BC₂¹⁵⁺ as a symmetric line: a lower bound from the local energy of a Jastrow function, built term by term from a shortlist

Two electrons move around these fixed nuclei, with positions (x, y, z) in bohr:
  1: charge 5 at (0, 0, 0)
  2: charge 6 at (0, 0, 0.7)
  3: charge 6 at (0, 0, −0.7)
E is the ground-state energy. In atomic units, without the constant repulsion between the nuclei, H = −∇²/2 + V, where ∇ acts on the coordinates of both electrons, u is the distance between them, and V is 1/u plus the sum over electrons and nuclei of −(charge)/(distance). Write Δ for ∇².
A variational calculation with many Gaussians gives −60.706, a little above E (computed). The task is to prove a lower bound without a basis set.

Terms that are alike share a coefficient, and are written as sums:
  Σ is over all the nuclei
  Σ_A is over nucleus 1
  Σ_B is over nuclei 2 and 3
  Σ_K is over the pairs (1, 2) and (1, 3), 0.70 apart
  Σ_L is over the pair (2, 3), 1.4 apart
Inside a sum, a is an electron's distance from the first nucleus and b from the second. So |∇a| = 1 and Δa = 2/a, and c = ∇a·∇b is the cosine of the angle between the directions to the two nuclei. Also r² = x² + y² + z². A term for one electron stands for its sum over both.
Terms for both electrons depend on u and, inside a sum, on the electrons' distances a₁ and a₂ from the nucleus, on Hylleraas's coordinates s = a₁ + a₂ and t = a₁ − a₂, and on the scalar product h of their positions measured from it. In those terms p = a₁a₂, and c is instead h/p, the cosine of the angle between the electrons. Then
  |∇s|² = 2, |∇t|² = 2, |∇u|² = 2, |∇h|² = (s² + t²)/2, ∇s·∇t = 0, ∇s·∇u = s(1 − c)/u, ∇s·∇h = sc, ∇t·∇u = t(1 + c)/u, ∇t·∇h = −tc, ∇u·∇h = −u, Δs = 2s/p, Δt = −2t/p, Δu = 4/u, Δh = 0.

The local energy of φ = exp(−S) is
  W = Hφ/φ = V + ΔS/2 − |∇S|²/2.
For any state ψ, integration by parts gives ⟨ψ|H − W|ψ⟩ = ∫|∇ψ − ψ∇φ/φ|²/2 ≥ 0, so E ≥ inf W (Barta's inequality). Here S must be finite inside the region. It may have cusps, but no kink across a surface, which would add a delta function to W. W is concave in the coefficients of S, so optimizing them is a convex problem with one constraint for each configuration, and only a few constraints are active. Adding a multiple of f to S changes W at the rate Δf/2 − ∇S·∇f. It can raise the best bound by at most its coefficient times the sum of these rates, weighted by the active constraints' Lagrange multipliers. Limits are for ε → 0⁺. Where W diverges, the constraint is that its leading coefficient is not negative, and the rates are those of that coefficient. The rates use the printed coefficients. Multipliers and optimized values are only computed. The multipliers add up to 1, apart from those where W diverges, and negligible ones are left out. “Proved” means that W ≥ the bound was verified for all configurations by interval arithmetic on boxes, with 1/r as a coordinate far away, and with each pole bounded through its coefficient. In six dimensions that is costly, so only the last S is proved. To keep it affordable, the optimization holds the coefficient of each pole at a nucleus above 0.072, and that of 1/u above 0.15. The proved bound is rounded down, and the gaps and the final percentage come from the printed energies.

Start with S = α Σ_A(a) + β Σ_B(a), a product of orbitals on all the nuclei. W's poles at the nuclei must not be negative, so α ≥ 5 and β ≥ 6. But far away all the ∇a are parallel, so |∇S|² tends to at least 578, and the best bound is only −289. S needs each cusp only near its own nucleus.

The first new term comes from a scan of logarithms and reciprocals of sums over the nuclei, with constants sized from the charges and the variational calculation. Every candidate in turn is added, with all the coefficients roughly optimized, and one is picked by how much of the gap to the computed E it closes, with a penalty for its length. The other candidates shown are sampled afterwards, favouring those that gain, but leaving out any that beat it or nearly tie.

Round 1. About 70 candidates are tried for a term γf, including these:
  f = ln(Σ(1/(1 + a))), for which, with m for the sum, ∇m = Σ((−1/(1 + a)²)∇a), Δm = Σ(2/(1 + a)³ − 2/(a(1 + a)²)) and Δf = Δm/m − |∇m|²/m².
  f = ln(2 Σ_A(exp(−12a)) + Σ_B(exp(−12a))).
  f = ln(Σ(exp(−3a))), for which, with m for the sum, ∇m = Σ((−3 exp(−3a))∇a), Δm = Σ((9 − 6/a) exp(−3a)) and Δf = Δm/m − |∇m|²/m².
  f = ln(Σ(exp(−12a))), for which, with m for the sum, ∇m = Σ((−12 exp(−12a))∇a), Δm = Σ((144 − 24/a) exp(−12a)) and Δf = Δm/m − |∇m|²/m².
With all the coefficients optimized again:
  f | best γ | bound
  ln(Σ(1/(1 + a))) | −18 | −72.1
  ln(2 Σ_A(exp(−12a)) + Σ_B(exp(−12a))) | −0.37 | −85.1
  ln(Σ(exp(−3a))) | −2.2 | −63.7
  ln(Σ(exp(−12a))) | −0.37 | −85.0
Keep ln(Σ(exp(−3a))), so that S = α Σ_A(a) + β Σ_B(a) + γ ln(Σ(exp(−3a))).
Refined further, the optimum has γ ≈ −2.28, β ≈ 0.136 and α ≈ −0.313, and before rounding gives inf W ≈ −63.7 (computed), which leaves a gap of 3.0 to the computed E.
At the optimum, the active constraint is:
  (1) electron 1 at (−0.155, 0.001, 0.698), 0.16 from nucleus 2; electron 2 at (0.169, 0, −0.012), 0.17 from nucleus 1; u ≈ 0.78: multiplier 1

Later terms often gain nothing until others are there, so a larger search, which is not shown, first makes a shortlist. From about 260 simple terms, sized in the same way, it adds many to S, picking each to reduce the mean square of W's shortfall below a goal near the computed E. It then drops the least useful of them until eight are left, and repeats the adding and dropping twice more.
The later rounds go back to the S of round 1, and only decide in what order to add these terms, and when to stop. Each optimizes roughly with every unused one, then fully with the three that look best, and keeps the best of those. Their pairs are tried too, and the best pair is kept instead if it does clearly better and none of the three gains much alone. Only then are the pairs shown, without near-ties. A few other terms are drawn at random for comparison. They are never kept, and are left out if they nearly tie with the best of the three, or beat it.

Round 2. The shortlist has eight candidates for a term δf, and these look best:
  f = ln(Σ(exp(−5a))), for which, with m for the sum, ∇m = Σ((−5 exp(−5a))∇a), Δm = Σ((25 − 10/a) exp(−5a)) and Δf = Δm/m − |∇m|²/m².
  f = Σ_L(ln(0.1 + (a − b)²)), Δf = Σ_L(4(a − b)/(a(0.1 + (a − b)²)) − 4(a − b)/(b(0.1 + (a − b)²)) + 4(1 − c)/(0.1 + (a − b)²) + 8(a − b)²(c − 1)/(0.1 + (a − b)²)²).
  f = ln(Σ(1/(0.5 + a)⁴)), for which, with m for the sum, ∇m = Σ((−4/(0.5 + a)⁵)∇a), Δm = Σ(20/(0.5 + a)⁶ − 8/(a(0.5 + a)⁵)) and Δf = Δm/m − |∇m|²/m².
Others, for comparison:
  f = Σ(h²/(1 + s)⁴), Δf = Σ((s² + t²)/(1 + s)⁴ − 8h²s/(p(1 + s)⁵) − 16hsc/(1 + s)⁵ + 40h²/(1 + s)⁶).
  f = Σ(u³/(1 + s)³), Δf = Σ(24u/(1 + s)³ − 18su(1 − c)/(1 + s)⁴ − 6su³/(p(1 + s)⁴) + 24u³/(1 + s)⁵).
With all the coefficients optimized again:
  f | rate at (1) | best δ | bound
  ln(Σ(exp(−5a))) | −2.4 | −0.64 | −62.08
  Σ_L(ln(0.1 + (a − b)²)) | 34 | 0.012 | −63.40
  ln(Σ(1/(0.5 + a)⁴)) | 6.1 | 0.061 | −63.38
  Σ(h²/(1 + s)⁴) | 0.093 | 4.3 | −63.49
  Σ(u³/(1 + s)³) | −1.1 | −0.040 | −63.66
Keep ln(Σ(exp(−5a))), so that S = α Σ_A(a) + β Σ_B(a) + γ ln(Σ(exp(−3a))) + δ ln(Σ(exp(−5a))).
Refined further, the optimum has δ ≈ −0.639, γ ≈ −0.973, β ≈ 0.439 and α ≈ −0.287, and before rounding gives inf W ≈ −62.08 (computed), which leaves a gap of 1.4.
At the optimum, the active constraints are:
  (1) electron 1 at (−0.03, 0, 0.81), 0.11 from nucleus 2; electron 2 at (0.2, 0, −0.05), 0.21 from nucleus 1; u ≈ 0.89: multiplier 0.38
  (2) electron 1 at (−0.19, 0, 0.63), 0.20 from nucleus 2; electron 2 at (0.22, 0, −0.06), 0.23 from nucleus 1; u ≈ 0.80: multiplier 0.37
  (3) electron 1 at (−0.15, 0, 0.48), 0.27 from nucleus 2; electron 2 at (0.15, 0, −0.48), 0.27 from nucleus 3; u ≈ 1.0: multiplier 0.25
  (4) electron 1 at (ε, 0, 0), on nucleus 1; electron 2 at (−0.05, 0, 0.84), 0.15 from nucleus 2; u ≈ 0.84: εW → α − 2.41γ − 4.72δ − 5 (to three digits), multiplier 0.56

Round 3. The shortlist has seven candidates for a term ηf, and these look best:
  f = u, Δf = 4/u.
  f = Σ_L(1/(a + b)), Δf = Σ_L(−2/(a(a + b)²) − 2/(b(a + b)²) + 4(1 + c)/(a + b)³).
  f = ln(Σ(1/(0.5 + a)⁴)).
Others, for comparison:
  f = ln(5 Σ_A(exp(−12a)) + Σ_B(exp(−12a))).
  f = ln(1.5 Σ_A(exp(−6a)) + Σ_B(exp(−6a))).
  f = ln(0.03 Σ_A(exp(−5a)) + Σ_B(exp(−5a))).
  f = ln(1.5 Σ_A(exp(−5a)) + Σ_B(exp(−5a))).
With all the coefficients optimized again:
  f | rates at (1), (2), (3), (4) | weighted sum | best η | bound
  u | −6.6, −2.9, 4.0, 0 | −2.6 | −0.019 | −62.04
  Σ_L(1/(a + b)) | 2.5, 0.55, −2.3, 0 | 0.58 | 0.29 | −61.97
  ln(Σ(1/(0.5 + a)⁴)) | 0.62, 18, 11, −7.5 | 5.4 | 0.0082 | −62.04
  ln(5 Σ_A(exp(−12a)) + Σ_B(exp(−12a))) | −22, 17, 60, −12 | 6.2 | no gain (meaning under about 1% of what is left to gain)
  ln(1.5 Σ_A(exp(−6a)) + Σ_B(exp(−6a))) | −8.70, 11.0, 10.7, −5.88 | 0.15 | no gain
  ln(0.03 Σ_A(exp(−5a)) + Σ_B(exp(−5a))) | −0.69, 13, −1.9, −1.7 | 3.1 | 0.015 | −62.05
  ln(1.5 Σ_A(exp(−5a)) + Σ_B(exp(−5a))) | −6.08, 9.65, 6.10, −4.81 | 0.092 | no gain
Keep Σ_L(1/(a + b)), so that S = α Σ_A(a) + β Σ_B(a) + γ ln(Σ(exp(−3a))) + δ ln(Σ(exp(−5a))) + η Σ_L(1/(a + b)).
Refined further, the optimum has η ≈ 0.291, δ ≈ −0.602, γ ≈ −1.05, β ≈ 0.548 and α ≈ −0.284, and before rounding gives inf W ≈ −61.97 (computed), which leaves a gap of 1.3.
At the optimum, the active constraints are:
  (1) electron 1 at (−0.05, 0, 0.84), 0.15 from nucleus 2; electron 2 at (0.18, 0, −0.03), 0.18 from nucleus 1; u ≈ 0.90: multiplier 0.61
  (2) electron 1 at (0, 0, −0.5), 0.20 from nucleus 3; electron 2 at (0, 0, 0.5), 0.20 from nucleus 2; u ≈ 1.0: multiplier 0.3
  (3) electron 1 at (−0.29, 0, 0), 0.29 from nucleus 1; electron 2 at (0.29, 0, 0), 0.29 from nucleus 1; u ≈ 0.58: multiplier 0.05
  (4) electron 1 at (−0.17, 0, 0.63), 0.18 from nucleus 2; electron 2 at (0.2, 0, −0.05), 0.21 from nucleus 1; u ≈ 0.77: multiplier 0.04

Round 4. The shortlist has six candidates for a term ζf, and these look best:
  f = ln(Σ(1/(0.5 + a)⁴)).
  f = u.
  f = Σ_L(ln(0.1 + (a − b)²)).
Others, for comparison:
  f = Σ_B(u³/(1 + s)³), Δf = Σ_B(24u/(1 + s)³ − 18su(1 − c)/(1 + s)⁴ − 6su³/(p(1 + s)⁴) + 24u³/(1 + s)⁵).
  f = ln(30 Σ_A(exp(−8a)) + Σ_B(exp(−8a))).
  f = ln(2 Σ_A(exp(−6a)) + Σ_B(exp(−6a))).
  f = ln(5 Σ_A(exp(−6a)) + Σ_B(exp(−6a))).
With all the coefficients optimized again:
  f | rates at (1), (2), (3), (4) | weighted sum | best ζ | bound
  ln(Σ(1/(0.5 + a)⁴)) | 10, −0.98, 25, 13 | 7.6 | no gain
  u | −6.4, 8.7, −7.1, −2.2 | −1.7 | −0.049 | −61.933
  Σ_L(ln(0.1 + (a − b)²)) | 25, 3.2, 68, 25 | 21 | 0.0037 | −61.934
  Σ_B(u³/(1 + s)³) | −2.35, 3.89, −0.488, −0.0442 | −0.29 | no gain
  ln(30 Σ_A(exp(−8a)) + Σ_B(exp(−8a))) | 1.9, −19, 29, 15 | −2.5 | no gain
  ln(2 Σ_A(exp(−6a)) + Σ_B(exp(−6a))) | −0.026, −3.9, 23, 5.5 | 0.18 | no gain
  ln(5 Σ_A(exp(−6a)) + Σ_B(exp(−6a))) | 0.74, −4.2, 22, 7.3 | 0.58 | no gain
Some pairs, as ζf + κg:
  f | g | best ζ, κ | bound
  Σ_L(ln(0.1 + (a − b)²)) | ln(Σ(1/(0.5 + a)⁴)) | 0.0040, 0.0085 | −61.89
  u | ln(Σ(1/(0.5 + a)⁴)) | −0.048, 0.017 | −61.84
Keep u and ln(Σ(1/(0.5 + a)⁴)), so that S = α Σ_A(a) + β Σ_B(a) + γ ln(Σ(exp(−3a))) + δ ln(Σ(exp(−5a))) + η Σ_L(1/(a + b)) + ζu + κ ln(Σ(1/(0.5 + a)⁴)).
Refined further, the optimum has κ ≈ 0.0167, ζ ≈ −0.0467, η ≈ 0.294, δ ≈ −0.622, γ ≈ −1.05, β ≈ 0.566 and α ≈ −0.265, and before rounding gives inf W ≈ −61.84 (computed), which leaves a gap of 1.1.
At the optimum, the active constraints are:
  (1) electron 1 at (0.15, 0, 0.84), 0.21 from nucleus 2; electron 2 at (0.22, 0, −0.02), 0.22 from nucleus 1; u ≈ 0.86: multiplier 0.51
  (2) electron 1 at (0.14, 0, 0.51), 0.24 from nucleus 2; electron 2 at (0.14, 0, −0.51), 0.24 from nucleus 3; u ≈ 1.0: multiplier 0.36
  (3) electron 1 at (−0.32, 0, 0), 0.32 from nucleus 1; electron 2 at (0.32, 0, 0), 0.32 from nucleus 1; u ≈ 0.64: multiplier 0.13
  (4) electron 1 at (ε, 0, 0.7), on nucleus 2; electron 2 at (0.3, 0, 0.06), 0.31 from nucleus 1; u ≈ 0.71: εW → β − 2.64γ − 4.85δ − 0.51η − 7.73κ − 6 (to three digits), multiplier 1.7
  (5) electron 1 at (ε, 0, 0), on nucleus 1; electron 2 at (0.28, 0, 0.78), 0.29 from nucleus 2; u ≈ 0.83: εW → α − 2.41γ − 4.72δ − 7.55κ − 5 (to three digits), multiplier 0.82

Round 5. The shortlist has four candidates for a term νf, and these look best:
  f = Σ_L(ln(0.1 + (a − b)²)).
  f = Σ_K(ln(0.01 + ab)), Δf = Σ_K(2a/(b(0.01 + ab)) + 2b/(a(0.01 + ab)) + 2c/(0.01 + ab) − a²/(0.01 + ab)² − b²/(0.01 + ab)² − 2abc/(0.01 + ab)²).
  f = Σ(t²/((0.3 + s)(0.3 + u))).
Others, for comparison:
  f = Σ(t²/(0.2 + s + u)), Δf = Σ(4/(0.2 + s + u) − 4t²/(p(0.2 + s + u)) − 4t²(2 + c)/(u(0.2 + s + u)²) − 2st²/(p(0.2 + s + u)²) + 4st²(1 − c)/(u(0.2 + s + u)³) + 8t²/(0.2 + s + u)³).
  f = ln(0.5 Σ_A(exp(−6a)) + Σ_B(exp(−6a))).
With all the coefficients optimized again:
  f | rates at (1), (2), (3), (4), (5) | weighted sum | best ν | bound
  Σ_L(ln(0.1 + (a − b)²)) | 30, 3.8, 66, −1.4, 0 | 23 | 0.0042 | −61.79
  Σ_K(ln(0.01 + ab)) | −59, 7.7, −52, 70, 140 | 200 | 0.0015 | −61.61
  Σ(t²/((0.3 + s)(0.3 + u))) | 2.4, 0.55, 4.6, −1.9, −1.8 | −2.7 | no gain
  Σ(t²/(0.2 + s + u)) | 0.20, 2.8, 3.0, −1.1, −1.1 | −1.3 | no gain
  ln(0.5 Σ_A(exp(−6a)) + Σ_B(exp(−6a))) | 18.2, 1.89, 31.3, −5.95, −5.66 | −0.72 | −0.058 | −61.81
Keep Σ_K(ln(0.01 + ab)), so that S = α Σ_A(a) + β Σ_B(a) + γ ln(Σ(exp(−3a))) + δ ln(Σ(exp(−5a))) + η Σ_L(1/(a + b)) + ζu + κ ln(Σ(1/(0.5 + a)⁴)) + ν Σ_K(ln(0.01 + ab)).
Refined further, the optimum has ν ≈ 0.00152, κ ≈ 0.0467, ζ ≈ −0.0573, η ≈ 0.321, δ ≈ −0.642, γ ≈ −1.05, β ≈ 0.595 and α ≈ −0.275, and before rounding gives inf W ≈ −61.61 (computed), which leaves a gap of 0.90.
At the optimum, the active constraints are:
  (1) electron 1 at (0.14, 0, 0.49), 0.25 from nucleus 2; electron 2 at (0.14, 0, −0.49), 0.25 from nucleus 3; u ≈ 0.98: multiplier 0.33
  (2) electron 1 at (0.18, 0, 0), 0.18 from nucleus 1; electron 2 at (0.25, 0, 0.86), 0.30 from nucleus 2; u ≈ 0.86: multiplier 0.33
  (3) electron 1 at (−0.35, 0, 0), 0.35 from nucleus 1; electron 2 at (0.35, 0, 0), 0.35 from nucleus 1; u ≈ 0.70: multiplier 0.16
  (4) electron 1 at (0.026, 0, 0.735), 0.044 from nucleus 2; electron 2 at (0.231, 0, −0.023), 0.23 from nucleus 1; u ≈ 0.79: multiplier 0.12
  (5) electron 1 at (0.053, 0, 0.013), 0.055 from nucleus 1; electron 2 at (0.309, 0, 0.825), 0.33 from nucleus 2; u ≈ 0.85: multiplier 0.06
  (6) electron 1 at (ε, 0, 0.7), on nucleus 2; electron 2 at (0.27, 0, −0.08), 0.28 from nucleus 1; u ≈ 0.83: εW → β − 2.64γ − 4.85δ − 0.51η − 7.73κ + 70ν − 6 (to three digits), multiplier 0.026

Round 6. The shortlist has three candidates for a term τf:
  f = Σ_L(ln(0.1 + (a − b)²)).
  f = Σ(t²/((0.3 + s)(0.3 + u))).
  f = Σ(t²/(0.5 + s)³), Δf = Σ(4/(0.5 + s)³ − 4t²/(p(0.5 + s)³) − 6st²/(p(0.5 + s)⁴) + 24t²/(0.5 + s)⁵).
Others, for comparison:
  f = Σ(t²/(0.2 + s)³), Δf = Σ(4/(0.2 + s)³ − 4t²/(p(0.2 + s)³) − 6st²/(p(0.2 + s)⁴) + 24t²/(0.2 + s)⁵).
  f = Σ_L(ln(0.05 + ab)), Δf = Σ_L(2a/(b(0.05 + ab)) + 2b/(a(0.05 + ab)) + 2c/(0.05 + ab) − a²/(0.05 + ab)² − b²/(0.05 + ab)² − 2abc/(0.05 + ab)²).
With all the coefficients optimized again:
  f | rates at (1), (2), (3), (4), (5), (6) | weighted sum | best τ | bound
  Σ_L(ln(0.1 + (a − b)²)) | 3.0, 36, 64, 4.4, 37, −1.4 | 26 | 0.0045 | −61.55
  Σ(t²/((0.3 + s)(0.3 + u))) | 0.53, 0.97, 4.1, −23, −20, −1.8 | −2.9 | −0.037 | −61.53
  Σ(t²/(0.5 + s)³) | 1.9, 2.3, 1.6, −16, −10, −1.4 | −0.91 | −0.029 | −61.59
  Σ(t²/(0.2 + s)³) | 3.4, 6.0, 3.5, −38, −21, −3.4 | −2.2 | −0.0080 | −61.60
  Σ_L(ln(0.05 + ab)) | −6.2, −18, −8.2, 130, −14, 28 | 6.2 | no gain
Some pairs, as τf + ξg:
  f | g | best τ, ξ | bound
  Σ_L(ln(0.1 + (a − b)²)) | Σ(t²/(0.5 + s)³) | 0.0038, −0.029 | −61.54
  Σ(t²/((0.3 + s)(0.3 + u))) | Σ_L(ln(0.1 + (a − b)²)) | −0.059, 0.0061 | −61.47
  Σ(t²/((0.3 + s)(0.3 + u))) | Σ(t²/(0.5 + s)³) | −0.052, 0.021 | −61.53
Keep Σ(t²/((0.3 + s)(0.3 + u))) and Σ_L(ln(0.1 + (a − b)²)), so that S = α Σ_A(a) + β Σ_B(a) + γ ln(Σ(exp(−3a))) + δ ln(Σ(exp(−5a))) + η Σ_L(1/(a + b)) + ζu + κ ln(Σ(1/(0.5 + a)⁴)) + ν Σ_K(ln(0.01 + ab)) + τ Σ(t²/((0.3 + s)(0.3 + u))) + ξ Σ_L(ln(0.1 + (a − b)²)).
Refined further, the optimum has ξ ≈ 0.00591, τ ≈ −0.0591, ν ≈ 0.0037, κ ≈ 0.0658, ζ ≈ −0.0735, η ≈ 0.42, δ ≈ −0.64, γ ≈ −1.07, β ≈ 0.662 and α ≈ −0.289, and before rounding gives inf W ≈ −61.47 (computed), which leaves a gap of 0.76.
The search went on, but no later round gained much, so the rest of the shortlist is left unused.

With the coefficients rounded one at a time, optimizing the rest again, and with room left for the interval arithmetic,
  S = −0.3 Σ_A(a) + 0.653 Σ_B(a) − 1.076 ln(Σ(exp(−3a))) − 0.64 ln(Σ(exp(−5a))) + 0.4 Σ_L(1/(a + b)) − 0.07u + 0.07 ln(Σ(1/(0.5 + a)⁴)) + 0.004 Σ_K(ln(0.01 + ab)) − 0.06 Σ(t²/((0.3 + s)(0.3 + u))) + 0.006 Σ_L(ln(0.1 + (a − b)²))
is proved to give E ≥ −61.55. Without the electrons' repulsion the energy would be −62.53 (computed), so the bound recovers about 54% of what the repulsion adds.